The shared proton in the hydrogen maleate ion

In the hydrogen maleate ion (SMILES O=C([O-])/C=C\C(=O)O), let x be the part of the nuclei's displacement that changes sign when the proton moves from one O to the other, and y the accompanying part that does not, in mass-weighted units of 0.293 and 0.458 √u Å. In cm⁻¹, on the whole plane,

H = −197 ∂²/∂x² − 80.4 ∂²/∂y² + V(x) + 914(y − x²)², V = 180.4x² + 251.2x⁴.

The surface was fitted to MP2/def2-TZVPD energies near the valley, for |x| ≤ 1.25 (rms error 20 cm⁻¹); the rounded numbers define H. With other modes frozen and an approximate barrier, its splittings can be far from the molecule's. Bound the lowest levels that are even and odd in x, E₀ and E₁, and δ = E₁ − E₀. All claims are about this model, not about experiment.

Bounds, including intermediate ones and derived ones, are rounded outwards (lower ones down, upper ones up). Percentages and values of δ come from the printed numbers.

The valley y = x² has one minimum, at the centre. At each x, the motion in y is an oscillator with ground energy √(80.4·914) ≥ 271.082. Replacing it by that number lowers H (Brattsev and Epstein's form of the Born–Oppenheimer bound). The remaining −197 d²/dx² + V has certified levels above 282.740 and 954.763, so E₀ and E₁ are at least 553.822 and 1225.845.

The same oscillator state, f(x)exp(−a(y − x²)²/2) with a = √(914/80.4), gives Born and Huang's upper bounds. Its dependence on x adds 2·197·ax² ≤ 1328.5x² to V, and the levels are at most 838.766 and 2014.314. Holding the Gaussian at y = 0.21 instead turns V into 40.3074 − 203.48x² + 1165.2x⁴, and gives 647.143 and 1561.544.

For a convergent lower bound, set aside 0.2 of the spring as a fixed oscillator:

914(y − x²)² = 182.8(y − 0.21)² + 731.2S² − (182.8/0.8)(x² − 0.21)², S = y − 0.21 − (x² − 0.21)/0.8.

V plus the negative term is about −5117.577 + 957.37x² + 22.7(x² − 15)². So H is two oscillators, with quanta 868.57 and 242.46, plus squares. Bazley and Fox's S² ≥ SPS, with P the projector on products of N states in x, of one parity, and L in y, and the like for the other square, leaves a finite matrix. The upper ends are Ritz values in (N + 1) × (L + 1) states. Past 8 × 6, each row is the tightest on E₀ of three sizes tried.

N × L | E₀ | E₁ | δ | time
3 × 2 | [567, 648] | [1296, 1442] | [648, 875] | 20 ms
4 × 3 | [591, 644] | [1367, 1421] | [723, 830] | 20 ms
6 × 4 | [622, 635] | [1397, 1417] | [762, 795] | 20 ms
8 × 6 | [630.2, 632.0] | [1411.2, 1413.6] | [779.2, 783.4] | 40 ms
8 × 11 | [631.569, 631.602] | [1413.049, 1413.099] | [781.447, 781.530] | 60 ms
11 × 15 | [631.59377, 631.59445] | [1413.0888, 1413.0901] | [781.4943, 781.4964] | 200 ms

This passes the adiabatic lower bound at 3 × 2. Relative to the zero-point energy 632, that bound is off by 12%, Born and Huang's by 33% and the fixed Gaussian's by 2.5%. For this model of the hydrogen maleate ion, the best bounds above give 781.4943 ≤ δ ≤ 781.4964. Differences of one-sided bounds are not bounds: the valley alone gives δ ≈ 672.023 (too low), Born and Huang's state gives δ ≈ 1175.548 (too high) and the fixed Gaussian gives δ ≈ 914.401 (too high).

Gaps and ratios use the printed bounds unless stated. Intermediate decimals and uncertified values are each rounded from full precision.